7 repelling beads joined by 9 springs

Classical beads a to g move in a plane. Each of the springs ab, bc, bd, be, cd, ce, de, ef, fg has the energy r²/2, and each of the 21 pairs of beads adds 1/r², r being their distance. Springs can cross. Enclose the lowest energy E₀.

Bounds are rounded outwards (lower ones down, upper ones up), the best c down, and energies in other dimensions up. Unless stated otherwise, gaps come from the printed bounds.

For any w > 0, 1/r² ≥ m(w) − wr²/2 with m = √(2w), and equality at w = 2/r⁴. Giving each pair a weight w leaves Σ m(w) plus a quadratic form in the positions, with the matrix Ω = L − L(w), where L is the springs' graph Laplacian and L(w) that of the weights. So Ω ⪰ 0 proves E₀ ≥ Σ m(w).

Equal weights. The degrees are 1, 4, 3, 3, 4, 2, 1, and det(λ − L) = λ(λ − 4)(λ⁵ − 14λ⁴ + 69λ³ − 142λ² + 115λ − 28). Its lowest nonzero root, 0.4221, must cover the eigenvalue 7w of L(w), so w = 0.0603 and E₀ ≥ 7.29.

Paths. There are 9, 7, 4, 1 pairs at graph distances D = 1, 2, 3, 4. Try w = c/D⁴. By Cauchy–Schwarz a pair's r² is at most D times the sum of r² along a shortest path, so it loads each spring there by c/D³, shared equally among such paths. The loads, divided by c, are
ef: 1 + 4/8 + 4/27 + 1/64 = 1.6638
ab: 1 + 3/8 + 1/27 + 1/64 = 1.4277
be: 1 + 2/8 + 2/27 + 1/64 = 1.3397
fg: 1 + 1/8 + 3/27 + 1/64 = 1.2517
ce de: 1 + 1/8 + 1/27 = 1.162
bc bd: 1 + 1/8 = 1.125
cd: 1
Loads up to 1 keep Ω ⪰ 0, so c ≈ 0.6010. The unrounded c gives m ≈ 1.0964, 0.2741, 0.1218, 0.0685 and E₀ ≥ 12.34. Testing Ω directly allows c = 0.7052, for 13.36.

Free weights. E is convex in the Gram matrix of the beads, so its minimum in 6 dimensions is easy to find, and its unrounded distances give the best w, here rounded down.
pairs | D | r | w | m | r in 2D
ab | 1 | 1.317 | 0.664 | 1.1524 | 1.32
bc bd | 1 | 1.219 | 0.904 | 1.3446 | 1.09
be | 1 | 1.307 | 0.684 | 1.1696 | 1.67
cd | 1 | 1.175 | 1.04 | 1.4422 | 1.40
ce de | 1 | 1.230 | 0.873 | 1.3214 | 1.10
ef | 1 | 1.385 | 0.543 | 1.0421 | 1.38
fg | 1 | 1.253 | 0.81 | 1.2728 | 1.25
ac ad | 2 | 2.399 | 0.0603 | 0.3473 | 2.26
ae | 2 | 2.551 | 0.0472 | 0.3072 | 2.99
bf | 2 | 2.614 | 0.0428 | 0.2926 | 3.06
cf df | 2 | 2.481 | 0.0527 | 0.3247 | 2.33
eg | 2 | 2.638 | 0.0412 | 0.2871 | 2.64
af | 3 | 3.706 | 0.0106 | 0.1456 | 4.37
bg | 3 | 3.847 | 0.00913 | 0.1351 | 4.31
cg dg | 3 | 3.694 | 0.0107 | 0.1463 | 3.55
ag | 4 | 4.862 | 0.00357 | 0.0845 | 5.62
Ω has the diagonal 0.154, 0.792, 0.059, 0.059, 0.939, 0.488, 0.115, and exact elimination finds only the positive pivots 0.154, 0.06, 0.01, 0.01, 0.09, 0.005. So E₀ ≥ 14.29. Weights of 14 digits (<0.01 s) give 14.31, and with the best of 150 descents in 2D,
14.31 ≤ E₀ ≤ 14.76.

Relative to the upper bound, the gap is 51% with equal weights, 16% with paths, 9.5% with the best c and 3.0% with free weights. The relaxed optimum spans 3 dimensions (numerically), with Σx² = 16.3, 2.69, 0.690 along its principal axes. The trial has Σx² = 21.2, 0.986. Of the gap, from unrounded values, 1.2% is the quadratic form Ω, and the tangents lose 98.8%, led by the rows of be (32.9%), cd (21.1%) and ce (16.1%). The best energies found in 1D (17.55) and in 3D (14.32) obey the same bound.